A massless particle in a harmonic trap with a Gaussian plug in one dimension: local-energy bounds for a nonlocal operator

In the continuum in one dimension (ħ = c = 1), H = |p| + V(r), where |p| = √(−∇²), r = |x| and V = r²/2 + 20e^(−2r²). Bound the lowest level E for even parity and odd parity. Gaps are relative to the kinetic energy.

Bounds are rounded outwards (lower ones down, upper ones up). Gaps come from the printed numbers.

Dividing out x turns the odd sector into the radial problem in D = 3 dimensions, and the even one has D = 1. The kernel of |p| is negative off the diagonal, so Barta's inequality survives: E ≥ inf L, with L = V + (|p|ψ)/ψ, for any positive ψ. Take ψ = z^h Q(z), with z = a²/(a² + r²), h = (D + 1)/2 and a polynomial Q. Since z^h is the Poisson kernel, |p| acts on it by a derivative in a, and further derivatives give |p|z^(h+j) = z^h Tⱼ(z)/a, with T₀ = 2hz − 1 and Tⱼ₊₁ = Tⱼ + [Tⱼ/2 − (1 − z)(hTⱼ + zTⱼ′)]/(h + j). For each number of terms, a is chosen anew and linear programs choose Q, which is rounded to integers, and interval arithmetic proves each infimum. The tables show L at a few radii, the Ritz upper bound from the same functions, and the gap between the two bounds.

For even parity, D = 1, and the recursion starts with T₀ = −1 + 2z, T₁ = −1/2 − 2z + 4z², T₂ = −3/8 − 3z/4 − 3z² + 6z³ and T₃ = −5/16 − z/2 − z² − 4z³ + 8z⁴.
- a = 3 and Q = 1 give L = V + (−1 + 2z)/3 ≥ 1.5, tightest at r ≈ 1.5. This ψ has ⟨|p|⟩ = 1/6 and ⟨V⟩ ≈ 9.5551.
- a = 1.5 and Q = 29 − 28z give L = V + (−30 + 228z − 224z²)/(3Q) ≥ 1.96, tightest at r ≈ 1.5.
- a = 1 and Q = 11 − 26z + 16z² give L = V + (−4 + 62z − 152z² + 96z³)/Q ≥ 2.1, tightest at r ≈ 1.6.
- a = 1.5 and Q = 1 + 20748z − 45148z² + 24753z³ give L = V + (−18877 − 320152z + 3098928z² − 5918400z³ + 3168384z⁴)/(24Q) ≥ 2.37, tightest at r ≈ 0.56 and 1.5.
- a = 1.5 and Q = 16 − 325z + 2368z² − 5741z³ + 5667z⁴ − 1984z⁵ give L ≥ 2.7, tightest at r ≈ 1.7.
terms | L(0.3) | L(1) | L(2) | L(4) | L(10) | lower | upper | gap | lower bound's time
1 | 17.08 | 3.47 | 2.13 | 7.91 | 49.72 | 1.5 | 9.722 | 883% | 9 ms
2 | 13.88 | 3.917 | 2.413 | 7.931 | 49.71 | 1.96 | 6.6507 | 504% | 0.2 s
3 | 15.24 | 3.707 | 2.486 | 7.910 | 49.68 | 2.1 | 5.2917 | 343% | 0.2 s
4 | 13.90 | 3.596 | 2.676 | 7.531 | 47.66 | 2.37 | 3.1548 | 84% | 0.4 s
6 | 17.19 | 2.938 | 2.738 | 3.039 | 49.58 | 2.7 | 2.8840 | 20% | 1.5 s
With up to eight terms Ritz reaches 2.8639, which leaves a gap of 18% of the kinetic energy, itself about 0.931.

For odd parity, D = 3, and the recursion starts with T₀ = −1 + 4z, T₁ = −1/4 − 2z + 6z², T₂ = −1/8 − z/2 − 3z² + 8z³ and T₃ = −5/64 − z/4 − 3z²/4 − 4z³ + 10z⁴.
- a = 2.5 and Q = 1 give L = V + (−2 + 8z)/5 ≥ 2.11, tightest at r ≈ 1.5. This ψ has ⟨|p|⟩ = 3/5 and ⟨V⟩ ≈ 4.5061.
- a = 1.5 and Q = 21 − 20z give L = V + (−32 + 248z − 240z²)/(3Q) ≥ 2.29, tightest at r ≈ 1.6.
- a = 1.2 and Q = 11 − 27z + 17z² give L = V + (−255 + 3580z − 8520z² + 5440z³)/(48Q) ≥ 2.48, tightest at r ≈ 1.5.
- a = 1.5 and Q = 1 + 22349z − 51223z² + 29686z³ give L = V + (−48147 − 848128z + 8495952z² − 16912896z³ + 9499520z⁴)/(48Q) ≥ 2.63, tightest at r ≈ 0.71 and 1.6.
- a = 1.5 and Q = 6 − 134z + 1069z² − 2711z³ + 2768z⁴ − 997z⁵ give L ≥ 2.886, tightest at r ≈ 0.99 and 1.8.
terms | L(0.3) | L(1) | L(2) | L(4) | L(10) | lower | upper | gap | lower bound's time
1 | 17.93 | 4.19 | 2.58 | 8.05 | 49.69 | 2.11 | 5.107 | 275% | 9 ms
2 | 13.84 | 4.36 | 2.64 | 7.91 | 49.57 | 2.29 | 3.994 | 156% | 0.2 s
3 | 20.06 | 3.39 | 2.82 | 7.97 | 49.60 | 2.48 | 3.765 | 118% | 0.3 s
4 | 19.78 | 3.39 | 2.89 | 7.46 | 47.20 | 2.63 | 3.085 | 42% | 0.3 s
6 | 17.93 | 2.889 | 2.895 | 3.061 | 49.34 | 2.886 | 2.995 | 10% | 1.5 s
With up to eight terms Ritz reaches 2.989, which leaves a gap of 9.4% of the kinetic energy, itself about 1.09.

The step from even parity to odd parity is between 0.02 and 0.29.